The third ²F° level of Fe²³⁺, by projecting the repulsion

Fe²³⁺ has three electrons around a clamped point nucleus of charge Z = 26. In the continuum, H = Σᵢ(pᵢ²/2 − 26/rᵢ) + Σᵢ<ⱼ 1/rᵢⱼ hartree. The sector ²F° has spin 1/2, L = 3 and odd parity, with multiplets at E₁ ≤ E₂ ≤ …. Enclose E₃.

Bounds and ranges are rounded outwards (lower ends down, upper ends up), with the blocks' levels rounded down. The shares kept and each step's gap come from the printed numbers.

Without repulsion the orbitals lie at −338/n², and ²F° begins with 1s²4f at −697.125; 1s²5f at −689.52; 1s²6f at −685.389; 1s²7f at −682.898. So E₃ ≥ −685.389. As Z → ∞ the third level becomes 1s²6f. The hydrogenic Slater integrals of 1s²6f, in units of Z, are F⁰ = 5/8 for 1s²; F⁰ = 0.02778, G³ = 8.140×10⁻⁶ for 1s6f.

For a projector P on pair functions, Cauchy–Schwarz gives 1/r₁₂ ≥ P(P r₁₂ P)⁻¹P (Bazley). With a single function this replaces ⟨1/r₁₂⟩ by 1/⟨r₁₂⟩. At Z = 26 the three pairs of 1s²6f ²F° are:
pair | number | ⟨1/r₁₂⟩ | ⟨r₁₂⟩ | share kept
1s² ¹S | 1 | F⁰ = 16.25 | 0.08413 | 73%
1s6f ³F° | 3/2 | F⁰ − G³/7 = 0.7222 | 1.847 | 75%
1s6f ¹F° | 1/2 | F⁰ + G³/7 = 0.7223 | 1.847 | 75%
Summed over pairs, that keeps 13.0 of a repulsion of 17.7.

Let P cover all pairs from 1s, 4f–6f, so that an electron outside this set feels no repulsion. Lower all omitted orbitals of each l to the first of them, written for instance ≥7f (Fox). This comparison Hamiltonian splits into blocks. The inner block, with all three in the set, has 65 states, starting at −682.221, −675.773 and −672.293. The others have infinitely degenerate levels. Here are the lowest few, one for each symmetry of the core, which is named by its largest component:
1s² ¹S + ≥7f: −664.115 − 338/49 ≥ −671.013
1s + ≥2p, ≥3d: −338.000 − 338/4 − 338/9 ≥ −460.056
No such block undercuts −672.293, so E₃ ≥ −672.293.

Next we add hydrogenic shells or compact orbitals r^(l+j) exp(−52r), j = 0, 1, …, whose one-electron levels are also replaced by lower bounds. Compact (1,1) means one s and one p in all. At each step E₃ lies above the lesser of the two block columns, and below full CI in the same orbitals, all verified in interval arithmetic. Gaps are relative to 17.503, the best CI energy's rise above −685.389, and times leave out the integrals and the other moves.
step | added | states | inner block's third level | lowest other block | CI | gap | seconds | other moves tried, and their gaps
1 | 1s, 4f–6f | 65 | −672.293 | ¹S + ≥7f at −671.013 | −667.555 | 27% | 0.05 | –
2 | compact (1,1) | 110 | −669.240 | ¹S + ≥7f at −667.959 | −667.622 | 9.2% | 0.04 | 7f: 26%
3 | compact (2,2,1) | 232 | −668.652 | ¹S + ≥7f at −667.371 | −667.688 | 5.5% | 0.1 | 7f: 8.1%
4 | 7f | 392 | −668.591 | ¹S + ≥8f at −665.755 | −667.832 | 4.3% | 0.1 | compact (3,3,2,1): 4.4%
5 | compact (3,3,2,1) | 1002 | −668.421 | ¹S + ≥8f at −665.586 | −667.850 | 3.3% | 0.09 | 8f: 4.1%
6 | compact (5,4,3,2) | 2196 | −668.334 | ¹S + ≥8f at −665.500 | −667.854 | 2.7% | 0.1 | 8f: 3.0%
7 | compact (7,6,5,4,3) | 9438 | −668.232 | ¹S + ≥8f at −665.404 | −667.856 | 2.1% | 0.7 | 8f: 2.5%
8 | 8f | 10888 | −668.209 | ¹S + ≥9f at −664.295 | −667.875 | 1.9% | 0.8 | –
9 | 9f | 12500 | −668.198 | ¹S + ≥10f at −663.502 | −667.882 | 1.8% | 1 | –
10 | 10f | 14288 | −668.191 | ¹S + ≥11f at −662.916 | −667.886 | 1.7% | 1.0 | –
Thus −668.191 ≤ E₃ ≤ −667.886, from step 10.

These diagnostics are uncertified, and use unrounded values. The last CI state's repulsion of 17.3 comes mainly from the pair symmetries below. The fourth column is the share that the projection misses in each step's own CI state. The last is how far the third inner level, whichever state that then is, falls if this symmetry's repulsion is dropped.
symmetry | pairs | repulsion | missed at steps 1–10 | fall
¹S | 1.00 | 15.9 | 27%, 6.6%, 3.4%, 3.4%, 2.5%, 1.9%, 1.3%, 1.3%, 1.3%, 1.3% | 15.9
³F° | 1.50 | 1.02 | 23%, 23%, 23%, 11%, 11%, 10%, 8.6%, 6.4%, 5.5%, 4.9% | 0.987
¹F° | 0.50 | 0.340 | 23%, 23%, 23%, 11%, 11%, 10%, 8.6%, 6.4%, 5.5%, 4.9% | 0.327
In all 0.28 is missed, 76% of it in ¹S pairs, against a last gap of 0.305. Traces aside, the CI state (in brackets, the inner block's) has 2.000 (2.000) s and 1.000 (1.000) f electrons, and in unscreened orbitals it includes 91.8% (94.7%) 1s²6f, 5.1% (3.1%) 1s²7f and 2.2% (1.6%) 1s²5f.

The ²F° continuum starts at the lowest ¹S level of Fe²⁴⁺, which a separate calculation puts in [−659.91, −659.90]. So E₃ is bound by 7.97 to 8.30 hartree (216.8 to 225.9 eV). Step 10's other eigenvalues put E₁ in [−678.184, −677.897] and E₂ in [−671.712, −671.411]. With the inner block's next level in place of its third, the lower bound on E₄ first clears −667.886 at step 3, with −667.371, and reaches −666.065 at step 10, which proves E₄ − E₃ ≥ 1.821.

Beyond first order, Δ = E₃ + (73/72)Z² − 0.68055Z lies in [−0.497, −0.191]. Projection and CI at other charges give:
Si¹¹⁺, Z = 14 (1s, 4f–9f + 25 compact): E₃ in [−189.538, −189.394], Δ in [−0.344, −0.199]
Ar¹⁵⁺, Z = 18 (1s, 4f–10f + 25 compact): E₃ in [−316.643, −316.447], Δ in [−0.393, −0.196]